Magnetization steps of spins 1 on a heptagonal bipyramid

All 9 sites have spin s = 1. H = Σ J Sᵢ·Sⱼ over 21 bonds:
J = 1 on the path 1–2–…–8, 1–7, 1–8, 1–9, 2–8, 2–9, 3–8, 3–9, 4–8, 4–9, 5–8, 5–9, 6–8, 6–9, 7–9
Bound the lowest energy E(S) of each total spin. With M the total Sᶻ, which M are provably the ground state's in H − hM?

Bounds on E(S) are rounded outwards (lower ones down, upper ones up). Gaps, steps and percentages come from the printed numbers.

The polarized state has E(9) = 21×1 = 21. A magnon Σ uᵢS⁻ᵢ lowers this by ε if εuᵢ = Σⱼ J sⱼ(uᵢ − uⱼ). Here Σⱼ J sⱼ is 4 on {1…7} and 7 on {8,9}, which leads to ε(ε − 7)(ε − 9)(ε³ − 13ε² + 54ε − 71)² = 0. The largest ε is 9. With each spin split into 2s spins 1/2, magnons are bosons whose hard cores and SᶻSᶻ repulsion (J > 0) only raise the energy, so E(9 − k) ≥ 21 − 9k, and ε is the saturation field. A mode with this ε has u = 2 on {1…7} and −7 on {8,9}.

For S = 5, split H − (56/9)M into solvable pieces and their symmetry images, whose minima add up to a lower bound. S(A) sums the spins on the sites A, and a ⊗ b → c gives the sizes of two spins and of their sum. M′ is a piece's own M:
  (5/9) S₁·S₂ − (10/9)M′ is least at 1 ⊗ 1 → 1: (5/9)×(−1) − (10/9)×1 = −5/3; likewise S₁·S₇, S₂·S₃, S₃·S₄, S₄·S₅, S₅·S₆ and S₆·S₇
  (1/9) S(1,2,8)² − (4/9)M′ is least at spin 1: (1/9)×2 − (4/9)×1 = −2/9 [14 images]
  (1/9) S(8,9)·S(1,2,3,4,6) − (4/9)M′ is least at 2 ⊗ 5 → 3: (1/9)×(−12) − (4/9)×3 = −8/3 [7 images]
Bonds in several pieces get their full J: 5/9 + 2×2/9 = 1 on 1–2; 2×2/9 + 5×1/9 = 1 on 1–8 (and bonds equivalent by symmetry). The pieces' fields total 2×10/9 + 9×4/9 = 56/9 on 1…7; 14×4/9 = 56/9 on 8, 9. Subtract the squares' s(s+1) terms, 28/3. The sum is −7×5/3 − 14×2/9 − 7×8/3 − 28/3 = −385/9, so at M = S, E(S) ≥ −385/9 + (56/9)S.

A moment bound minimizes ⟨H⟩ requiring only ⟨O†O⟩ ≥ 0 for spin polynomials O of a given degree (at degree 3, scalars and vectors on connected sites), and that S² acts as S(S+1) in the moments used. From degree 2 it also uses two facts about a sector's lowest state: ⟨[H, Sᵢ·Sⱼ×Sₖ]⟩ = 0, and ⟨[O, [H, O]]⟩ ≥ 0 for O = Σ c Sᵢ·Sⱼ. At S = 5 the sizes are 5 (<0.1 s), 54 (<0.1 s) and 319 (0.8 s) moments. Certified bounds on E(S), with the pieces retuned for each S:
S | multiplets | magnons ≥ | pieces ≥ | degree 1 ≥ | degree 2 ≥ | degree 3 ≥ | trial ≤
8 | 8 | 12.000 | 11.307 | −3.001 | 11.999 | 11.999 | 12.000
7 | 36 | 3.000 | 2.147 | −11.001 | 3.999 | 3.999 | 4.001
6 | 111 | −6.000 | −5.250 | −15.410 | −3.001 | −3.001 | −2.999
5 | 258 | −15.000 | −11.667 | −17.372 | −9.001 | −9.001 | −8.999
4 | 468 | −24.000 | −15.182 | −18.789 | −11.127 | −10.868 | −10.801
3 | 672 | −33.000 | −17.728 | −19.659 | −12.691 | −12.448 | −12.246
2 | 750 | −42.000 | −20.000 | −19.977 | −13.684 | −13.403 | −13.145
1 | 603 | −51.000 | −21.000 | −19.726 | −14.092 | −13.776 | −13.528
0 | 232 | −60.000 | −21.000 | −18.442 | −13.909 | −13.575 | −13.391

Relative to the spectrum's width, about 21 + 13.528 = 34.528, the worst gaps to the trial energies are 135% for magnons (at S = 0), 22% for pieces (at S = 0), 43% for degree 1 (at S = 7), 1.6% for degree 2 (at S = 1) and 0.75% for degree 3 (at S = 2).

M = S is lowest wherever its trial energy − hS is below the lower bound − hS′ of every other spin S′. That proves these steps below saturation:
  M = 1 between h = −13.528 + 13.575 = 0.047 and −13.403 + 13.528 = 0.125
  M = 2 between h = −13.145 + 13.776 = 0.631 and −12.448 + 13.145 = 0.697
  M = 3 between h = −12.246 + 13.403 = 1.157 and −10.868 + 12.246 = 1.378
  M = 4 between h = −10.801 + 12.448 = 1.647 and −9.001 + 10.801 = 1.8
  M = 5 between h = −8.999 + 10.868 = 1.869 and −3.001 + 8.999 = 5.998
  M = 6 between h = −2.999 + 9.001 = 6.002 and 3.999 + 2.999 = 6.998
  M = 7 between h = 4.001 + 3.001 = 7.002 and 12 − 4.001 = 7.999
  M = 8 between h = 12 − 3.999 = 8.001 and 21 − 12 = 9
The widest of these, at 5/9 of the full M, spans 46% of the saturation field. The table leaves M = 0 undecided.